N-representability conditions along a potential curve: starting from 5 electrons in 5 orbitals of the radical [NH2][Ca] with its N–H4 bond stretched to 1.15 Å

We compare three geometries.
A. The radical CaH₂N (SMILES [NH2][Ca]), with its N–H4 bond stretched from 1.02 to 1.15 Å.
B. The radical CaH₂N, with its N–H4 bond stretched from 1.02 to 1.55 Å.
C. The radical CaH₂N, with its N–H4 bond stretched from 1.02 to 2.15 Å.

We keep 5 electrons in 5 atom-centred combinations of ROHF/def2-SVP orbitals of the doublet, and freeze the other 24. They are 1 = sp(N→H4), 2 = s(H4), 3 = p(N), 4 = s(Ca), 5 = p(Ca). At C, 1 = p(N→H4).

H = Σ h_pq E_pq + ½ Σ (pq|rs)(E_pq E_rs − δ_qr E_ps), where E_pq = a_p†a_q + b_p†b_q, and a and b annihilate up and down electrons. Our bounds are for this finite model, defined by these rounded integrals, with h_pq = h_qp, (pq|rs) = (qp|rs) = (rs|pq) and all others zero. Repulsion integrals under 3 were replaced by their mean field. All energies are in millihartree. H leaves out the nuclear repulsion and the frozen electrons' energy, which change with the geometry, so only the gaps can be compared between geometries. Each integral is given at A/B/C.
h11 = −2346/−2104/−1917, h22 = −1699/−1515/−1297, h33 = −2030/−1941/−1857, h44 = −808/−803/−802, h55 = −825/−815/−800, h12 = −340/−144/−26, h13 = −26/−24/−21, h14 = 6/6/7, h15 = 11/24/33, h23 = −8/−8/−6, h24 = 15/12/5, h25 = 17/23/20, h34 = 24/22/22, h35 = −46/−47/−47, h45 = 19/11/2
(11|11) = 876/757/681, (11|22) = 484/376/278, (11|33) = 623/597/582, (11|44) = 156/157/160, (11|55) = 194/193/194, (22|22) = 771/690/603, (22|33) = 363/301/237, (22|44) = 134/126/116, (22|55) = 163/153/138, (33|33) = 598/609/624, (33|44) = 161/162/164, (33|55) = 200/200/199, (44|44) = 228/229/232, (44|55) = 213/214/216, (55|55) = 243/243/243
(12|12) = 15/11/8, (13|13) = 54/41/35, (23|23) = 5/0/0, (35|35) = 5/4/3, (45|45) = 43/44/45
(11|12) = −10/−23/−29, (11|13) = 13/10/6, (11|14) = 4/3/5, (11|15) = 0/0/4, (11|24) = −10/−7/−5, (11|25) = 0/−4/−6, (11|34) = −4/−5/−5, (11|35) = −6/−4/0, (11|45) = −3/0/5, (22|12) = 16/−5/−17, (22|13) = 6/6/5, (22|15) = 0/−4/−5, (22|23) = −6/−4/−3, (22|24) = −10/−9/−6, (22|34) = −3/0/0, (22|35) = 7/7/5, (22|45) = −8/−9/−8, (33|12) = −15/−22/−25, (33|13) = 11/8/5, (33|14) = 5/4/5, (33|24) = −7/−6/−4, (33|25) = 0/−3/−5, (33|34) = −6/−6/−6, (33|45) = −3/0/4, (44|13) = −3/−3/0, (44|25) = 0/3/3, (44|35) = −5/−5/−4, (55|13) = −6/−5/−4, (55|45) = −4/−3/0
(13|23) = 3/0/0, (13|35) = −3/0/0, (13|45) = 3/0/0, (34|45) = −5/−5/−4

We want one set of conditions that bounds the energy E of the lowest doublet well at all three geometries. Which are needed where? The variational 2-RDM (two-electron reduced density matrix) lower bound, or bootstrap, is a semidefinite program. Its unknowns are the one- and two-body moments (expectation values), and it minimizes ⟨H⟩ under conditions that the true state meets. The moments that it finds, the minimizer, need not be those of any state. They can be taken real, and averaged over spin rotations. For an open shell, averaging over rotations makes the program smaller but the bound weaker. We start with the sum rules ⟨N⟩ = 5, ⟨E_pq N⟩ = 5⟨E_pq⟩ and ⟨S²⟩ = ¾, and with ⟨O†O⟩ ≥ 0 for every O that removes two electrons (the P condition), adds two (Q) or moves one (G). At each step we try further conditions, going on to larger ones, up to a limit, if none gains much. We shortlist them by their results, and from that list keep the cheapest that lowers the largest gap at least two thirds as much as the best.

For orbital 1, say, α1 = a1†a1, β1 = b1†b1, α1′ = 1 − α1, n1 = E11, m1 = 2 − n1, q1 = n1 − 1, S1 is its spin, and s1 projects on single occupation. Numbers are computed in floating point unless they are called proved. Proved bounds are rounded outwards. Unproved energies and gains can be off by 1 in their last digit, as we round them so that they add up. Working uses the printed numbers, an expectation value given without working uses the unrounded moments, and a 0 may be a small number rounded.

The upper bounds come from trial states. Their main configurations are given as the number of electrons in each orbital, with their weights rounded down.
At A, the lowest doublet eigenvector is at −5912.472, with 11210 54.8%, 20210 23.8%, 02210 12.6%, 11111 4.2%, 20111 2.8%, 02111 0.58%.
At B, the lowest doublet eigenvector is at −5236.618, with 11210 63.2%, 20210 14.4%, 02210 13.3%, 11111 4.7%, 20111 2.0%, 01211 0.47%.
At C, the lowest doublet eigenvector is at −4727.834, with 11210 73.3%, 02210 11.0%, 11111 5.8%, 20210 5.2%, 01211 1.0%, 20111 0.76%.

Step 1. P, Q and G leave gaps of 0.952, 1.533 and 4.803.

We look at A. We show a few of the moments, rounded, in units of 10⁻⁴. We mostly pick ones that differ a lot from the trial state's, or that a test below depends on.
moment | meaning | trial state | minimizer
q1m3 | excess electrons in sp(N→H4) times holes in p(N) | 248 | 284
S1·S4 | spin correlation of sp(N→H4) and s(Ca) | −6 | 71
S2·S3 | spin correlation of s(H4) and p(N) | −19 | −36
S2·S4 | spin correlation of s(H4) and s(Ca) | 5 | −75
S3·S4 | spin correlation of p(N) and s(Ca) | −36 | −91
E53 | an electron from p(N) to p(Ca) | 3782 | 3878
E13² | a pair from p(N) to sp(N→H4) | −113 | −195
Against the trial state, the minimizer changes the terms of H that move no electrons by −0.02. Among the others, it saves most on moving an electron from p(N) to p(Ca) (−0.80), then a pair from p(N) to sp(N→H4) (−0.44).

To find the numbered tests, we scan thousands of simple inequalities at the minimizer, and pick a few that it breaks, favouring short ones with a large estimated gain.

Erdahl's T1 condition is ⟨O†O + OO†⟩ ≥ 0 for any sum O of products of three annihilators. The three-body terms cancel.
(1) This tests the amplitude for moving an electron from s(H4) to s(Ca) with the T1 operators u = a1a2a3 and v = a1a3a4, writing (u,v) for ⟨u†v + vu†⟩.
(u,u) = ⟨α1α2α3 + α1′α2′α3′⟩ = ⟨¼ + ¼ q1 + ¼ q2 + ¼ q1q2 − ¼ q1m3 − ¼ q2m3 + ⅓ S1·S2 + ⅓ S1·S3 + ⅓ S2·S3⟩ = 2500 + ¼(1356) + ¼(−1371) + ¼(−4006) − ¼(284) − ¼(−247) + ⅓(−4447) + ⅓(36) + ⅓(−36) ≈ 3.2
(v,v) = ⟨α1α3α4 + α1′α3′α4′⟩ = ⟨¼ + ¼ q1 + ¼ q4 − ¼ q1m3 + ¼ q1q4 − ¼ m3q4 + ⅓ S1·S3 + ⅓ S1·S4 + ⅓ S3·S4⟩ = 2500 + ¼(1356) + ¼(26) − ¼(284) + ¼(−6) − ¼(13) + ⅓(36) + ⅓(71) + ⅓(−91) ≈ 2775
(u,v) = ⟨−a4†a2α1 + a4†a2α3′⟩ = ⟨−⅙ E42 − ⅙ E42q1 + ⅙ E42m3 + ⅙ E12E41 + ⅙ E43E32⟩ = −⅙(229) − ⅙(209) + ⅙(24) + ⅙(−506) + ⅙(−34) = −159
For O = 18u + v, (O,O) = 324(3.2) + 2775 + 36(−159) ≈ −1912, which is impossible. The trial state gives 51.

We look at B.
moment | meaning | trial state | minimizer
q1m3 | excess electrons in sp(N→H4) times holes in p(N) | 182 | 262
S2·S3 | spin correlation of s(H4) and p(N) | −33 | −58
S3·S4 | spin correlation of p(N) and s(Ca) | −40 | −114
S4·S5 | spin correlation of s(Ca) and p(Ca) | 42 | 117
E53 | an electron from p(N) to p(Ca) | 3643 | 3785
Against the trial state, the minimizer changes the terms of H that move no electrons by −0.36. Among the others, it saves most on moving an electron from p(N) to p(Ca) (−1.20), then a pair from p(N) to sp(N→H4) (−0.44).

(2) This tests the amplitude for moving an electron from s(H4) to s(Ca) with the T1 operators u = a1a2a3 and v = a1a3a4.
(u,u) = ⟨α1α2α3 + α1′α2′α3′⟩ = ⟨¼ + ¼ q1 + ¼ q2 + ¼ q1q2 − ¼ q1m3 − ¼ q2m3 + ⅓ S1·S2 + ⅓ S1·S3 + ⅓ S2·S3⟩ = 11
(v,v) = ⟨α1α3α4 + α1′α3′α4′⟩ = ⟨¼ + ¼ q1 + ¼ q4 − ¼ q1m3 + ¼ q1q4 − ¼ m3q4 + ⅓ S1·S3 + ⅓ S1·S4 + ⅓ S3·S4⟩ = 2475
(u,v) = ⟨−a4†a2α1 + a4†a2α3′⟩ = ⟨−⅙ E42 − ⅙ E42q1 + ⅙ E42m3 + ⅙ E12E41 + ⅙ E43E32⟩ = −219
For O = 11u + v, (O,O) = 121(11) + 2475 + 22(−219) = −1012, which is impossible. The trial state gives 155.

We look at C.
moment | meaning | trial state | minimizer
S1·S4 | spin correlation of p(N→H4) and s(Ca) | −89 | −443
S2·S4 | spin correlation of s(H4) and s(Ca) | 86 | 395
E41 | an electron from p(N→H4) to s(Ca) | −871 | −1277
E21m1 | an electron from p(N→H4) to s(H4), times holes in p(N→H4) | 4274 | 4100
E21q4 | an electron from p(N→H4) to s(H4), times excess electrons in s(Ca) | −22 | −422
Against the trial state, the minimizer changes the terms of H that move no electrons by −2.48. Among the others, it saves most on moving an electron from p(N→H4) to s(Ca) (−1.47), then an electron from p(N) to s(Ca) (−0.89), then an electron from p(N) to p(Ca) (−0.80).

(3) This tests the amplitude for moving an electron from p(N→H4) to s(H4) with the T1 operators u = a1a2b2, v = a1b1a2 and w = a1b2a5.
(u,u) = ⟨α1α2β2 + α1′α2′β2′⟩ = ⟨½ − ½ s2 + ½ q1q2⟩ = 66
(v,v) = ⟨α1β1α2 + α1′β1′α2′⟩ = ⟨½ − ½ s1 + ½ q1q2⟩ = 217
(w,w) = ⟨α1β2α5 + α1′β2′α5′⟩ = ⟨¼ − ¼ q1 − ¼ q2 + ¼ q1q2 + ¼ q1n5 + ¼ q2n5 − ⅓ S1·S2 + ⅓ S1·S5 − ⅓ S2·S5⟩ = 3899
(u,v) = ⟨b2†b1 − b2†b1α1 − b2†b1α2⟩ = ⟨−½ E21n2 + ½ E21m1⟩ = −93
(u,w) = ⟨a5†a2 − a5†a2α1 − a5†a2β2⟩ = ⟨−⅙ E52 + ½ E52m2 − ⅙ E52q1 + ⅙ E12E51⟩ = −289
(v,w) = ⟨a5†b2†b1a2⟩ = ⟨⅙ E51 + ⅙ E51q2 + ⅓ E21E52⟩ = −418
For O = 7u + 4v + w, (O,O) = 49(66) + 16(217) + 3899 + 56(−93) + 14(−289) + 8(−418) = −1993, which is impossible. The trial state gives 1079. Mixing in 1993/3072 ≈ 65% of the trial state would repair it, so alone it can close at most that much of the gap.

T2 is like T1, but for products of a creator followed by two annihilators.
(4) This tests the amplitude for moving an electron from p(N→H4) to s(H4) with the T2 operators u = E14a4, v = E24a4 and w = β4a4.
(u,u) = ⟨½ − ½ s4 − ½ q1q4⟩ = 5000 − ½(9595) − ½(−37) = 221
(v,v) = ⟨½ − ½ s4 − ½ q2q4⟩ = 5000 − ½(9595) − ½(−90) = 247.5
(w,w) = ⟨α4β4 + α4′β4⟩ = ⟨½ + ½ q4⟩ = 5000 + ½(64) = 5032
(u,v) = ⟨−½ E21q4⟩ = −½(−422) = 211
(u,w) = ⟨½ E41 − ½ E41n4⟩ = ½(−1277) − ½(−333) = −472
(v,w) = ⟨½ E42 − ½ E42n4⟩ = ½(702) − ½(−31) = 366.5
For O = 6u − 5v + w, (O,O) = 36(221) + 25(247.5) + 5032 − 60(211) + 12(−472) − 10(366.5) = −2813.5, which is impossible. The trial state gives 3451.

T2′ extends T2 by letting each of its two squares add its own single annihilators, on any of the same orbitals, to O. Three sets in braces give the orbitals for each of O's three factors. We can ask that a few orbitals have a positive reduced density matrix, with only the electron numbers and spins that the other orbitals can complete. Its higher moments are new unknowns, shared with any other condition on those orbitals.
A condition's cost is its number of Lagrange multipliers: one for an equation or inequality, and r(r + 1)/2 for each spin block with r rows, which makes 1000 for P, Q and G. Its gain is the rise in the bound when we add it and solve again.
To search for good orbitals for a type of condition, we estimate the gains of many choices at one geometry, solve with up to three of the most promising, and list the best at that geometry. Other candidates may just take the orbitals of a numbered test. In all we solve with 15 conditions, and list 11.
condition | cost | gain at A | gain at B | gain at C | largest gap
(1) alone | 1 | 0.134 | 0.043 | 0.000 | 4.803
(3) alone | 1 | 0.000 | 0.000 | 0.128 | 4.675
T2 on {1,2,4}†{4}{4} | 6 | 0.000 | 0.000 | 0.041 | 4.762
T1 on {1}{3}{2,4} | 13 | 0.226 | 0.136 | 0.000 | 4.803
(1) for every choice of orbitals | 60 | 0.134 | 0.043 | 0.000 | 4.803
density matrix of {1,2,3} | 103 | 0.064 | 0.286 | 2.523 | 2.280
density matrix of {1,2,4} | 103 | 0.023 | 0.040 | 1.080 | 3.723
T2′ on {1,2}†{4}{3,4} | 108 | 0.000 | 0.000 | 0.290 | 4.513
T1 on {1,2}{1,2}{2,3,4,5} | 111 | 0.050 | 0.214 | 1.627 | 3.176
T2 on {1,2}†{4}{1,2,4,5} | 126 | 0.003 | 0.022 | 0.473 | 4.330
T1 on {1,2}{1,2,3}{2,3,4} | 146 | 0.544 | 0.569 | 0.972 | 3.831
We keep the density matrix of {1,2,3}, and the gaps become 0.888, 1.247 and 2.280.

Step 2. The largest gap is at C.
moment | meaning | trial state | minimizer
S1·S4 | spin correlation of p(N→H4) and s(Ca) | −89 | −454
S2·S4 | spin correlation of s(H4) and s(Ca) | 86 | 461
E41 | an electron from p(N→H4) to s(Ca) | −871 | −1221
E53 | an electron from p(N) to p(Ca) | 3569 | 3749
E41E24 | electrons from p(N→H4) to s(Ca) and from s(Ca) to s(H4) | −3682 | −4112

(5) This tests the amplitude for moving a pair from p(N→H4) to s(H4) with the T1 operators u = a1a2b4, v = a1b1a4 and w = a2b2a4.
(u,u) = ⟨α1α2β4 + α1′α2′β4′⟩ = ⟨¼ + ¼ q1q2 + ¼ q1q4 + ¼ q2q4 + ⅓ S1·S2 − ⅓ S1·S4 − ⅓ S2·S4⟩ = 73
(v,v) = ⟨α1β1α4 + α1′β1′α4′⟩ = ⟨½ − ½ s1 + ½ q1q4⟩ = 962
(w,w) = ⟨α2β2α4 + α2′β2′α4′⟩ = ⟨½ − ½ s2 + ½ q2q4⟩ = 890
(u,v) = ⟨−a2†b4†b1a4⟩ = ⟨−⅙ E21 − ⅙ E21q4 − ⅓ E41E24⟩ = 152
(u,w) = ⟨a4†b2†b4a1⟩ = ⟨⅙ E21 + ⅙ E21q4 + ⅓ E41E24⟩ = −152
(v,w) = ⟨a2†b2†b1a1⟩ = ⟨½ E21²⟩ = 800
For O = 2u − v + w, (O,O) = 4(73) + 962 + 890 − 4(152) + 4(−152) − 2(800) = −672, which is impossible. The trial state gives 514.

Braces limit O to some orbitals. Doublet or quartet limits O to that spin.
We solve with 25 conditions, and list 12. From a long list like this one we also drop some at random, but never the best of all at that geometry.
condition | cost | gain at A | gain at B | gain at C | largest gap
(5) with any coefficients | 6 | 0.000 | 0.003 | 0.028 | 2.252
T1 on {1,2,4} | 37 | 0.007 | 0.005 | 0.111 | 2.169
quartet T2 on {2}†{1,3,4,5}{2,3,4,5} | 55 | 0.058 | 0.073 | 0.136 | 2.144
T2′ on {1,2} | 81 | 0.000 | 0.000 | 0.000 | 2.280
density matrix of {1,2,5} | 103 | 0.056 | 0.110 | 0.158 | 2.122
quartet T2 on {1,2,3,4,5}†{1,5}{3,5} | 120 | 0.054 | 0.080 | 0.010 | 2.270
T1 on {1,2,4,5} | 220 | 0.183 | 0.239 | 0.445 | 1.835
T2 on {1,2,5}†{1,2}{1,2,4} | 345 | 0.113 | 0.080 | 0.154 | 2.126
T2′ on {4}†{1,2}{1,2,3,4,5} | 379 | 0.016 | 0.051 | 0.262 | 2.018
density matrices of {1,2,4}, {1,2,5}, {2,3,4} and {3,4,5} | 412 | 0.216 | 0.275 | 0.549 | 1.731
quartet T2 on {1,2,4,5}†{1,2,3,5}{2,3,4,5} | 820 | 0.476 | 0.502 | 0.543 | 1.737
all of T1 | 875 | 0.754 | 0.802 | 1.055 | 1.225
We keep all of T1, and the gaps become 0.134, 0.445 and 1.225.

Step 3. The largest gap is at C.
moment | meaning | trial state | minimizer
m3 | holes in p(N) | 818 | 977
S1·S4 | spin correlation of p(N→H4) and s(Ca) | −89 | −231
S2·S4 | spin correlation of s(H4) and s(Ca) | 86 | 198
E41 | an electron from p(N→H4) to s(Ca) | −871 | −1011
E53 | an electron from p(N) to p(Ca) | 3569 | 3690

We solve with 4 conditions, and list 3.
condition | cost | gain at A | gain at B | gain at C | largest gap
density matrices of {1,2,4} and {1,2,5} | 206 | 0.001 | 0.060 | 0.047 | 1.178
density matrix of {1,3,4,5} | 750 | 0.068 | 0.238 | 0.691 | 0.534
T2′ on {1,4,5}†{3,4}{1,3,5} | 981 | 0.000 | 0.013 | 0.038 | 1.187
We keep the density matrix of {1,3,4,5}, and the gaps become 0.066, 0.207 and 0.534.

The non-parallelity error, the largest gap less the smallest, has gone from 3.851 to 0.468. For comparison, P, Q and G would leave 0.157, 0.524 and 1.855 with all of T1 at a cost of 875, or 0.018, 0.055 and 0.217 with all of T2′ at a cost of 10455.

For the member of the multiplet with Sz = S, which S₊ annihilates, instead of the average over rotations, P, Q and G alone would cost 2795 and leave an energy gap of 0.433 at A, 0.790 at B and 2.288 at C.

For the conditions that we kept, the Lagrange multipliers write H as a constant plus terms with nonnegative expectation values (a sum-of-squares certificate, too long to print). Rounding them and the trial states, checking in exact arithmetic and rounding the result outwards proves −5912.539 ≤ E(A) ≤ −5912.471, −5236.825 ≤ E(B) ≤ −5236.617 and −4728.369 ≤ E(C) ≤ −4727.834.
Evaluating the certificate in the trial state shows where the remaining gap at C is, rounded so as to add up: 0.014 in P, 0.020 in Q, 0.116 in G, 0.129 in the density matrix of {1,2,3}, 0.190 in all of T1 and 0.065 in the density matrix of {1,3,4,5}.